Ising model on the bcc lattice, with J₁, J₂, J₃, J₄, J₅ and h

The infinite bcc lattice consists of the integer points (x, y, z) with all three coordinates even or all odd, with metric R² = x² + y² + z². Each site has a spin σ = ±1, and H = Σ J σᵢσⱼ − Σ h σᵢ, counting each pair once, with couplings labelled by symmetry class.

class | R² | example | pairs per site
1 | 3 | (0,0,0) to (1,1,1) | 4
2 | 4 | (0,0,0) to (2,0,0) | 3
3 | 8 | (0,0,0) to (2,2,0) | 6
4 | 11 | (0,0,0) to (3,1,1) | 12
5 | 12 | (0,0,0) to (2,2,2) | 4

Bound the ground-state energy per site, E₀, for (J₁, J₂, J₃, J₄, J₅, h) = (5, 1, 2, 1, −1, 83) and (−4, 3, 3, 3, 4, 119).

With spatial averages M = ⟨σ⟩ and C = ⟨σᵢσⱼ⟩, the energy per site is E = 4J₁C₁ + 3J₂C₂ + 6J₃C₃ + 12J₄C₄ + 4J₅C₅ − hM. An inequality that holds in every state of a small cluster can be averaged over all the cluster's symmetry images. That makes it a linear constraint on these moments in any configuration, periodic or not. Below, a, b, c, … are the values on a cluster's sites, in order, and brackets give the classes of their pairs. Each step adds a constraint that the last optimum violates, and minimizes E again. The steps were picked from a wider search, with the final certificate known.

For (5, 1, 2, 1, −1, 83), E = −83M + 20C₁ + 3C₂ + 12C₃ + 12C₄ − 4C₅. Term by term, E ≥ −134 at the moments (M, C₁, C₂, C₃, C₄, C₅) = (1, −1, −1, −1, −1, 1).
On the pair a (0,0,0), b (1,1,1) [in class 1], L₁ = ⟨(1−a)(1−b)⟩ = 1 − 2M + C₁ ≥ 0. It was −2 at the last optimum; now linear programming gives E ≥ −94 at (1, 1, −1, −1, −1, 1).
On (0,0,0), (3,1,1) [in class 4], L₂ = ⟨(1−a)(1−b)⟩ = 1 − 2M + C₄ ≥ 0. It was −2; now E ≥ −70 at (1, 1, −1, −1, 1, 1).
On (0,0,0), (2,2,0) [in class 3], L₃ = ⟨(1−a)(1−b)⟩ = 1 − 2M + C₃ ≥ 0. It was −2; now E ≥ −51 at (0, −1, −1, −1, −1, 1).
On the triangle a (0,0,0), b (0,2,0), c (3,1,1) [ab in class 2; ac, bc in 4], ⟨(a+b+c)²⟩ = 3 + 2C₂ + 4C₄ ≥ 1, as the sum is odd, so L₄ = 1 + C₂ + 2C₄ ≥ 0. It was −2; now E ≥ −97/2 at (1/2, 0, −1, 0, 0, 1).
On (0,0,0), (2,0,0) [in class 2], L₅ = ⟨(1−a)(1−b)⟩ = 1 − 2M + C₂ ≥ 0. It was −1; now E ≥ −142/3 at (1/3, −1/3, −1/3, −1/3, −1/3, 1).
On the regular tetrahedron a (0,0,0), b (2,2,0), c (2,0,2), d (0,2,2) [all pairs in class 3], ⟨(a+b+c+d−1)²⟩ = 5 − 8M + 12C₃ ≥ 1, so L₆ = 1 − 2M + 3C₃ ≥ 0. It was −2/3; now E ≥ −91/2 at (1/2, 0, 0, 0, 0, 1).
On a (0,0,0), b (2,0,0), c (0,2,0), d (2,2,0), e (1,1,3) [ab, ac, bd, cd in 2; ad, bc in 3; ae, be, ce, de in 4], ⟨(a+b+c+d+e−2)²⟩ = 9 − 20M + 8C₂ + 4C₃ + 8C₄ ≥ 1, so L₇ = 2 − 5M + 2C₂ + C₃ + 2C₄ ≥ 0. It was −1/2; now E ≥ −179/4 at (1/2, 0, 1/4, 0, 0, 1).
On (0,0,0), (2,2,0), (0,0,2) [ac in 2; ab in 3; bc in 5], (a+b−c)² ≥ 1 gives L₈ = 1 − C₂ + C₃ − C₅ ≥ 0. It was −1/4; now E ≥ −222/5 at (3/5, 1/5, 1/5, 1/5, 1/5, 1).
On a (−1,1,−1), b (1,1,−1), c (0,0,0), d (2,0,0), e (0,2,0), f (2,2,0), g (−1,1,1), k (1,1,1), add these lines, whose means follow the arrows:
  −5(a + b + c + d + e + f + g + k) → −40M
  ac + ae + bc + bd + be + bf + cg + ck + dk + eg + ek + fk → 12C₁
  ab + ag + bk + cd + ce + df + ef + gk → 8C₂
  ak + bg + cf + de → 4C₃
  ad + af + dg + fg → 4C₄
Over 2⁸ states the least sum is −16, so L₉ = 4 − 10M + 3C₁ + 2C₂ + C₃ + C₄ ≥ 0. It was −3/5; now E ≥ −171/4 at (3/4, 1/2, 1/2, 1/2, 1/2, 1).
The certificate is E + 171/4 = (47/4)L₁ + (37/4)L₂ + (27/4)L₃ + (5/2)L₈ + (11/4)L₉ + (3/2)(1 − C₅), in which no term is negative. From above, a search of periodic cells suggests σ = −1 only at (0,0,0), with periods (2,2,2), (2,−2,2), (−2,2,2) (8-site cell). Per cell 8 of 32, 6 of 24, 12 of 48, 24 of 96 and 0 of 32 pairs are antiparallel, which matches the optimum, so E₀ = −171/4.
Relative to the ordering energy (a uniformly random configuration’s energy minus this one’s), 171/4, the gap went 213%, 120%, 64%, 19%, 13%, 11%, 6.4%, 4.7%, 3.9%, 0, and dropping one constraint reopens it to 9.2% (L₁), 22% (L₂), 6.1% (L₃), 2.9% (L₈) or 3.9% (L₉). As M = 3/4 − (3/4)L₁ − (1/4)L₂ − (3/4)L₃ + (1/2)L₈ + (1/4)L₉ − (1/2)(1 − C₅), any configuration within ε of E₀ has 3/4 − (1/3)ε ≤ M ≤ 3/4 + (1/5)ε.

For (−4, 3, 3, 3, 4, 119), E = −119M − 16C₁ + 9C₂ + 18C₃ + 36C₄ + 16C₅. With L₁ to L₉, E ≥ −454/5 at (3/5, 1, 1/5, 1/5, 1/5, −1).
On (0,0,0), (2,2,2) [in class 5], L₁₀ = ⟨(1−a)(1−b)⟩ = 1 − 2M + C₅ ≥ 0. It was −6/5; now E ≥ −293/4 at (1/2, 1, 1/4, 0, 0, 0).
On the centred tetrahedron a (0,0,0), b (2,2,0), c (1,1,1), d (2,0,2), e (0,2,2) [ac, bc, cd, ce in 1; ab, ad, ae, bd, be, de in 3], ⟨(a+b−c+d+e−2)²⟩ = 9 − 12M − 8C₁ + 12C₃ ≥ 1, so L₁₁ = 2 − 3M − 2C₁ + 3C₃ ≥ 0. It was −3/2; now E ≥ −269/4 at (1/4, 1, 0, 1/4, −1/2, −1/2).
On a (1,1,−1), b (−2,0,0), c (0,0,0), d (1,−1,1), e (0,2,2) [ac, cd in 1; bc in 2; ad, ce in 3; ab, ae, bd, de in 4; be in 5], ⟨(a+b−c+d+e−2)²⟩ = 9 − 12M − 4C₁ − 2C₂ + 8C₄ + 2C₅ ≥ 1, so L₁₂ = 4 − 6M − 2C₁ − C₂ + 4C₄ + C₅ ≥ 0. It was −2; now E ≥ −443/7 at (4/7, 4/7, 1/7, 2/7, 1/7, 1/7).
On a (0,0,0), b (2,0,0), c (0,2,0), d (2,2,0), e (1,1,1), f (0,0,2), g (2,0,2), k (0,2,2), l (2,2,2), add:
  4e − 4(a + b + c + d + f + g + k + l) → −28M
  −(ae + be + ce + de + ef + eg + ek + el) → −8C₁
  ab + ac + af + bd + bg + cd + ck + dl + fg + fk + gl + kl → 12C₂
  ad + ag + ak + bc + bf + bl + cf + cl + dg + dk + fl + gk → 12C₃
  al + bk + cg + df → 4C₅
Over 2⁹ states the least sum is −12, so L₁₃ = 3 − 7M − 2C₁ + 3C₂ + 3C₃ + C₅ ≥ 0. It was −5/7; now E ≥ −792/13 at (6/13, 7/26, 4/13, −1/39, −1/13, −1/13).
On a cluster of 10 sites, optimized weights (not listed), checked on all 2¹⁰ states, give L₁₄ = 22 − 42M − 4C₁ − 6C₂ + 18C₃ + 15C₄ + C₅ ≥ 0. It was −2; now E ≥ −1577/26 at (15/26, 6/13, 5/13, 17/78, 2/13, 2/13).
The certificate is E + 1577/26 = (1239/52)L₂ + (479/52)L₁₀ + (14/13)L₁₁ + (33/13)L₁₂ + (107/26)L₁₃ + (7/52)L₁₄. Take σ = −1 only at (0,0,−2), (0,0,0), (3,1,3), (−1,3,3), (1,3,3), with periods (4,4,0), (4,0,4), (0,4,4) (32-site cell). Per cell 28 of 128, 24 of 96, 56 of 192, 120 of 384 and 40 of 128 pairs are antiparallel, and the moments are (11/16, 9/16, 1/2, 5/12, 3/8, 3/8), so −1577/26 ≤ E₀ ≤ −949/16. The gap, (14/13)·(1/16) + (33/13)·(1/8) + (107/26)·(3/16) + (7/52)·(11/8) = 279/208, comes from L₁₁ = 1/16, L₁₂ = 1/8, L₁₃ = 3/16 and L₁₄ = 11/8. The search did not close it.
Relative to the ordering energy, 949/16, the gap went 53%, 23%, 13%, 6.7%, 2.7%, 2.3%, and dropping one constraint widens it to 6.1% (L₂), 12% (L₁₀), 2.6% (L₁₁), 11% (L₁₂), 6.7% (L₁₃) or 2.7% (L₁₄). The simpler choice of σ = −1 only where 3x − y − 2z ≡ 0 mod 7 (7-site cell) has moments (5/7, 4/7, 3/7, 3/7, 3/7, 4/7), so the certificate's nonzero terms are L₁₀ = 1/7, L₁₂ = 3/7 and L₁₄ = 13/7, and it lies (479/52)·(1/7) + (33/13)·(3/7) + (7/52)·(13/7) = 69/26 above the lower bound.

The searches whose results were kept took 2 s.